A one-dimensional complex ABCD with contact forces

The real line holds one particle A of mass 1 and charge −1, one particle B of mass 1 and charge 1, one particle C of mass 2 and charge −1 and one particle D of mass 2 and charge 1. H = Σpᵢ²/2mᵢ + Σgᵢⱼδ(xᵢ − xⱼ) over six pairs (ħ = 1), with the charges' products g(AB) = −1, g(AC) = 1, g(AD) = −1, g(BC) = −1, g(BD) = 1 and g(CD) = −1. Is ABCD stable, and where is the bottom E of its spectrum?

Decimal bounds, including those on the margin of stability, are rounded outwards (lower ones down, upper ones up). Percentages come from the printed bounds.

A pair of reduced mass μ has the cusp exp(−κ|x|), with κ = −μg: κ(AB) = 1 × 1/2 = 1/2, κ(AC) = −1 × 2/3 = −2/3, κ(AD) = 1 × 2/3 = 2/3, κ(BC) = 1 × 2/3 = 2/3, κ(BD) = −1 × 2/3 = −2/3 and κ(CD) = 1 × 1 = 1. So AB is bound at −½ × 1/2 × 1 = −1/4, AD is bound at −½ × 2/3 × 1 = −1/3, BC is bound at −½ × 2/3 × 1 = −1/3 and CD is bound at −½ × 1 × 1 = −1/2.

Hall–Post: the internal kinetic energy is the sum of the pairs' relative ones with weights (mᵢ + mⱼ)/6, and each weight divides that pair's energy. Dropping the AC and BD repulsion leaves E ≥ −(1/4)/(1/3) − (1/3)/(1/2) − (1/3)/(1/2) − (1/2)/(2/3) = −17/6 ≥ −2.8334.

Barta: E is at least the least Hψ/ψ of any positive ψ. The product ψ of the six cusps cancels every δ, and decays in each gap at the rate a = Σκ of the pairs spanning it. With vᵢ = −∂ᵢ ln ψ/mᵢ, the twelve orderings up to reflection have
ordering | a | v | Hψ/ψ = −Σ½mv²
ABCD | 1/2, 0, 1 | −1/2, 1/2, −1/2, 1/2 | −3/4
ABDC | 1/2, 0, 1 | −1/2, 1/2, −1/2, 1/2 | −3/4
ACBD | 1/2, 17/6, 1 | −1/2, −7/6, 11/6, 1/2 | −41/12
ACDB | 1/2, 17/6, 1/2 | −1/2, −7/6, 7/6, 1/2 | −107/36
ADBC | 1/2, 1/6, 1 | −1/2, 1/6, −5/6, 1/2 | −3/4
ADCB | 1/2, 1/6, 1/2 | −1/2, 1/6, −1/6, 1/2 | −11/36
BACD | 1/2, 0, 1 | −1/2, 1/2, −1/2, 1/2 | −3/4
BADC | 1/2, 0, 1 | −1/2, 1/2, −1/2, 1/2 | −3/4
BCAD | 1/2, 1/6, 1 | −1/2, 1/6, −5/6, 1/2 | −3/4
BDAC | 1/2, 17/6, 1 | −1/2, −7/6, 11/6, 1/2 | −41/12
CABD | 1, 17/6, 1 | −1/2, −11/6, 11/6, 1/2 | −139/36
CBAD | 1, 1/6, 1 | −1/2, 5/6, −5/6, 1/2 | −43/36
The least value, in CABD, proves E ≥ −139/36 ≥ −3.8612. The rate between AB and CD is 0, so ψ is not normalizable and is no trial state.

The v need not be a gradient. Squaring ∂ᵢ + mᵢvᵢ proves E ≥ −max Σ½mv² whenever the separation speeds of two neighbours, before and after their exchange, add up to at least −2g: 2 for AB, −2 for AC, 2 for AD, 2 for BC, −2 for BD and 2 for CD. The optimum rounds to this, with v reversed and negated in mirror images.
ordering | v | Σ½mv²
ABCD | −0.96, −0.3, −0.12, 0.76 | 1.0978
ABDC | −0.79, 0.55, −0.5, 0.62 | 1.0977
ACBD | 0, −0.61, 1.21, 0 | 1.10415
ACDB | 0, −0.74, 0.74, 0 | 1.0952
ADBC | −0.96, 0.25, −0.7, 0.58 | 1.1047
ADCB | −0.98, −0.26, 0.26, 0.98 | 1.0956
BACD | −0.79, 0.55, −0.5, 0.62 | 1.0977
BADC | −0.96, −0.3, −0.12, 0.76 | 1.0978
BCAD | −0.96, 0.25, −0.7, 0.58 | 1.1047
BDAC | 0, −0.61, 1.21, 0 | 1.10415
CABD | 0, −1.05, 1.05, 0 | 1.1025
CBAD | −0.74, 0.05, −0.05, 0.74 | 1.0977
In ABDC, for instance, AB has 1.34 + 0.66 = 2 with BADC, BD has −1.05 − 0.95 = −2 with ADBC and DC has 1.12 + 0.88 = 2 with ABCD. Hence E ≥ −1.1047.

For an upper bound, let the rate in a gap depend freely on the two groups that it separates: a = 0.73 for A–BCD, 0.73 for B–ACD, 1.2 for C–ABD, 1.2 for D–ABC, 0.5 for AB–CD, 2.4 for AC–BD and 0.72 for AD–BC.
ordering | probability, rounded to sum to 1 | v | Σ½mv² | contacts Σga
ABCD | 0.1276 | −0.73, 0.23, −0.35, 0.6 | 0.7754 | −0.73 − 0.5 − 1.2 = −2.43
ABDC | 0.1276 | −0.73, 0.23, −0.35, 0.6 | 0.7754 | −0.73 + 0.5 − 1.2 = −1.43
ACBD | 0.0266 | −0.73, −0.835, 1.2, 0.6 | 2.044 | 0.73 − 2.4 + 1.2 = −0.47
ACDB | 0.0436 | −0.73, −0.835, 0.835, 0.73 | 1.927 | 0.73 − 2.4 + 0.73 = −0.94
ADBC | 0.0886 | −0.73, 0.005, −0.48, 0.6 | 0.7417 | −0.73 + 0.72 − 1.2 = −1.21
ADCB | 0.1456 | −0.73, 0.005, −0.005, 0.73 | 0.5330 | −0.73 − 0.72 − 0.73 = −2.18
BACD | 0.1276 | −0.73, 0.23, −0.35, 0.6 | 0.7754 | −0.73 + 0.5 − 1.2 = −1.43
BADC | 0.1276 | −0.73, 0.23, −0.35, 0.6 | 0.7754 | −0.73 − 0.5 − 1.2 = −2.43
BCAD | 0.0886 | −0.73, 0.005, −0.48, 0.6 | 0.7417 | −0.73 + 0.72 − 1.2 = −1.21
BDAC | 0.0266 | −0.73, −0.835, 1.2, 0.6 | 2.044 | 0.73 − 2.4 + 1.2 = −0.47
CABD | 0.0161 | −0.6, −1.2, 1.2, 0.6 | 2.160 | 1.2 − 2.4 + 1.2 = 0
CBAD | 0.0539 | −0.6, 0.48, −0.48, 0.6 | 0.9504 | −1.2 − 0.72 − 1.2 = −3.12
The unrounded entries give E ≤ −0.8672, and sums of 3, 8 and 24 such functions give −0.8778, −0.9020 and −0.9123 (0.99 s).

Against E ≤ −0.9123, relative gaps are 211% for Hall–Post, 323% for Barta and 21% for the unrounded v, whose bound is −1.0999 (20 ms). Dropping the AC repulsion lowers that to −1.376. Dropping the BD repulsion lowers that to −1.376. Uncertified, the optimum's multipliers (and the trial state) give probability 0.073 (0.141) to ADCB, 0.097 (0.126) to BADC and 0.097 (0.125) to ABCD, the trial state's three likeliest orderings, while ⟨δ⟩ is 0.49 (0.45) for AB, 0.06 (0.22) for AC, 0.51 (0.50) for AD, 0.51 (0.50) for BC, 0.06 (0.22) for BD and 0.81 (0.82) for CD.

The same bound on the fragments gives thresholds of −3/4 for AB + CD, at least −0.7006 for A + BCD, at least −0.7006 for B + ACD, −2/3 for AD + BC, at least −0.5472 for C + ABD, at least −0.5472 for D + ABC and 0 for AC + BD. So ABCD is stable, by at least 0.1623 and at most 0.3499, against AB + CD.